Is there a bond in the 4dδg state of He₂³⁺?

An electron in ℝ³ has H = −½Δ − 2/r_A − 2/r_B in atomic units, with A and B fixed R apart. In ξ = (r_A+r_B)/R and η = (r_B−r_A)/R, the level that becomes 4d in the united atom, 4dδg, has axial angular momentum m = 2, one node in ξ and no node in η. With its energy E(R), does W = E + 4/R have a well, or dip under its limit at infinite R?

Bounds are rounded outwards (lower ones down, upper ones up), with distances after "good to" rounded up. The percentage and the limit on t come from the printed numbers, and are rounded down.

At large R, 4dδg becomes the symmetric pair of n = 4 parabolic states with n₁ = 1, n₂ = 0, at −1/8. There W ≈ −1/8 + 2/R + 6/R² + 36/R³ (uncertified), which repels at long range through the charges 2 and 1 of the fragments.

With E = −2p²/R², 2r_Ar_B(H−E) is the sum of X = −∂(ξ²−1)∂ + 4/(ξ²−1) + p²(ξ²−1) − 4Rξ on ξ > 1 and Y = −∂(1−η²)∂ + 4/(1−η²) + p²(1−η²) on |η| < 1. X's second eigenvalue α and Y's lowest β grow with p and cancel at the level, so 4dδg lies above a trial energy exactly when α + β > 0 there. On Laguerre and Legendre series, X and Y are diagonal plus a sum of squares. Dropping the squares beyond a cut gives exact floors under α and β, and zeroing the coefficients beyond it gives ceilings. At R = 150, cuts at N Laguerre and L Legendre terms of the right parity give:
N | L | W ≥ | W ≤ | above −1/8?
3 | 7 | −0.1548 | −0.1059 | undecided
3 | 8 | −0.1290 | −0.1094 | undecided
3 | 9 | −0.1156 | −0.1108 | yes
3 | 10 | −0.1122 | −0.1112 | yes
3 | 11 | −0.1116 | −0.1113 | yes
4 | 12 | −0.1115 | −0.1113 | yes

By the virial theorem the product RE falls as R grows, with slope −⟨−½Δ⟩. So a floor under E at R keeps W ≥ −1/8 inwards as far as (RE + 4)/(−1/8). From R = 150:
E(150) ≥ −0.139, so RW ≥ 150×(−0.139) + 4 = −16.85, good to 135.
E(135) ≥ −0.14, so RW ≥ 135×(−0.14) + 4 = −14.9, good to 120.
E(120) ≥ −0.142, so RW ≥ 120×(−0.142) + 4 = −13.04, good to 105.
E(105) ≥ −0.144, so RW ≥ 105×(−0.144) + 4 = −11.12, good to 89.
E(89) ≥ −0.147, so RW ≥ 89×(−0.147) + 4 = −9.083, good to 73.
E(73) ≥ −0.152, so RW ≥ 73×(−0.152) + 4 = −7.096, good to 57.
E(57) ≥ −0.159, so RW ≥ 57×(−0.159) + 4 = −5.063, good to 41.
E(41) ≥ −0.171, so RW ≥ 41×(−0.171) + 4 = −3.011, good to 25.
E(25) ≥ −0.196, so RW ≥ 25×(−0.196) + 4 = −0.9, good to 8.
E(8) ≥ −0.312, so RW ≥ 8×(−0.312) + 4 = 1.504, which isn't negative.
These 10 steps (50 ms) prove W ≥ −1/8 for all R ≤ 150. They exclude neither a well above −1/8 nor one beyond 150. The 2/R alone would allow steps of 2/(1/8) ≈ 16; the first is 15, and the shortest but the last 15.

At R = 150, E ≤ −0.13805 lies at least 0.013 under −1/8, which is at least 48.7% of the repulsion 4/150. Multiplying both charges by t and dividing R by t multiplies E by t² and the repulsion by t³, so 4dδg would dip under its limit for t < 0.487.